Lowest level of a quantum-well structure with 100 meV barriers

In this cross-section the outer rectangles reach to infinity. The inner columns are 5, 4 and 5 nm wide, and the inner rows, from the top, 8 and 3 nm high.

  1    2   [3]   4    5
 [6]  [7]  [8]  [9]  10
 11  [12]  13  [14] [15]
 16   17   18   19   20

Brackets mark the well material, with V = 0 and effective mass m = 0.06. Elsewhere V = 100 meV and m = 0.067. Bound the lowest level E of −∇·c∇ + V in the plane, where c = (38.1/m) meV·nm², and its binding energy below the continuum of the quantum wells. Then bound the probabilities of some well-occupied rectangles.

Bounds, including those on the binding energy and probabilities, are rounded outwards (lower ones down, upper ones up). Gaps, binding energies and the probabilities' ranges come from the printed bounds.

In meV and nm, c = 635.0 in the well and 568.7 outside. Motion along any one column or row costs at least that line's one-dimensional lowest level ε.

line | well widths | ε ≥
column 1, 6, 11, 16 | 8 nm | 33.8
column 2, 7, 12, 17 | 11 nm | 23
column 3, 8, 13, 18 | unbounded | 0
column 4, 9, 14, 19 | 11 nm | 23
column 5, 10, 15, 20 | 3 nm | 73.9
row 1, 2, 3, 4, 5 | 4 nm | 62.8
row 6, 7, 8, 9, 10 | unbounded | 0
row 11, 12, 13, 14, 15 | 5 nm and unbounded | 0
row 16, 17, 18, 19, 20 | no well | 100

The outermost lines put the continuum's edge between 33.8493 and 33.8494. With ε as the potential along the other axis, and the smaller c throughout, the adiabatic bound is E ≥ 24.3 by columns and 20.1 by rows. Hard walls around an 8 nm strip give E ≤ 635.0×π²/64 ≤ 98.0, too high to show binding.

Hersch's method gives each shared border its own number p, and adds p∫ψ² over that border to the energy on one side and −p∫ψ² on the other, which changes nothing in total. Each rectangle then separates into intervals with these Robin coefficients at their ends (c∂ψ/∂n + pψ = 0), and E is at least the lowest rectangle's level. The table gives each interval's two coefficients and its ground state, with rounded constants and coordinates measured within the rectangle, and adds up the exact levels, each rounded down.

rectangle | x ends: ground state | y ends: ground state | level ≥
1 | (open, −20): exp(0.0352x) | (−195, open): exp(−0.343y) | 100 − 0.8 − 66.9 = 32.3
2 | (20, −93): cosh(0.198x + 0.18) | (−160, open): exp(−0.281y) | 100 − 22.4 − 45.1 = 32.5
3 | (93, 142): cos(0.285x − 0.47) | (−110, open): exp(−0.173y) | 51.5 − 19.1 = 32.4
4 | (−142, 161): sinh(0.247(5−x) + 1.3) | (−136, open): exp(−0.239y) | 100 − 34.7 − 32.6 = 32.7
5 | (−161, open): exp(−0.283x) | (−112, open): exp(−0.197y) | 100 − 45.6 − 22.1 = 32.3
6 | (open, −28): exp(0.0441x) | (188, 195): cos(0.230y − 0.91) | −1.3 + 33.5 = 32.2
7 | (28, 13): cos(0.112x − 0.38) | (97, 160): cos(0.196y − 0.66) | 7.9 + 24.4 = 32.3
8 | (−13, 51): cos(0.111x + 0.18) | (145, 110): cos(0.197y − 0.86) | 7.8 + 24.7 = 32.5
9 | (−51, 201): sin(0.125(5−x) + 0.38) | (93, 136): cos(0.189y − 0.66) | 9.8 + 22.5 = 32.3
10 | (−201, open): exp(−0.353x) | (−27, 112): sin(0.0813(8−y) + 0.39) | 100 − 71.1 + 3.7 = 32.6
11 | (open, −54): exp(0.0950x) | (188, −188): exp(0.331y) | 100 − 5.2 − 62.2 = 32.6
12 | (54, 90): cos(0.202x − 0.40) | (225, −97): sin(0.104y + 0.29) | 25.9 + 6.8 = 32.7
13 | (−90, −27): cosh(0.243(4−x) − 0.20) | (168, −145): sinh(0.244y + 1.2) | 100 − 33.7 − 33.9 = 32.4
14 | (27, 125): cos(0.198x − 0.21) | (213, −93): sin(0.108y + 0.31) | 25.0 + 7.3 = 32.3
15 | (−125, open): exp(−0.197x) | (180, 27): cos(0.300y − 0.76) | −24.7 + 56.9 = 32.2
16 | (open, −55): exp(0.0967x) | (open, −188): exp(0.331y) | 100 − 5.4 − 62.2 = 32.4
17 | (55, 61): cos(0.194x − 0.46) | (open, −225): exp(0.396y) | 100 + 21.3 − 89.1 = 32.2
18 | (−61, 1): cosh(0.175(4−x) + 0.010) | (open, −168): exp(0.295y) | 100 − 17.5 − 49.7 = 32.8
19 | (−1, 76): cos(0.146x + 0.012) | (open, −213): exp(0.375y) | 100 + 12.1 − 79.8 = 32.3
20 | (−76, open): exp(−0.134x) | (open, −180): exp(0.317y) | 100 − 10.2 − 57.0 = 32.8

Hence E ≥ 32.2, set by rectangles 6, 15 and 17. Subdividing tightens this. Each row below uses the optimal p on its grid for the lower bound, and Rayleigh–Ritz with piecewise biquadratic functions for the upper one. Those end in exponential tails.

parts per inner side | per open side | numbers p | lower | upper | gap/binding | time
1 | 1 | 31 | 32.42 | 33.59 | 108% | 10 ms
2 | 2 | 142 | 32.67 | 32.95 | 26% | 40 ms
4 | 4 | 604 | 32.741 | 32.777 | 3.3% | 70 ms
8 | 8 | 2488 | 32.7590 | 32.7661 | 0.66% | 0.4 s
16 | 17 | 10676 | 32.7637 | 32.7655 | 0.17% | 2.0 s

It binds by 1.0838 to 1.0857 meV (the table divides by the first), where the adiabatic bound allows 9.6 and the certificate 1.7.

Add a potential ±v where the ground state has probability P. As a trial state it gives E(±v) ≤ E ± vP, so with E ≤ 32.7655, Hersch's lower bounds on E(+v) and E(−v) confine P.

place | v | E(+v) ≥ | E(−v) ≥ | proved range of P | best trial state
6 | 0.5 | 32.9622 | 32.5421 | 39.3% to 44.7% | 42.1%
7 | 1 | 32.9375 | 32.5714 | 17.2% to 19.5% | 18.3%
8 | 1 | 32.8793 | 32.6324 | 11.3% to 13.4% | 12.3%
9 | 1 | 32.8256 | 32.6891 | 6.0% to 7.7% | 6.8%
the barrier | 2 | 33.0315 | 32.4814 | 13.3% to 14.3% | 13.8%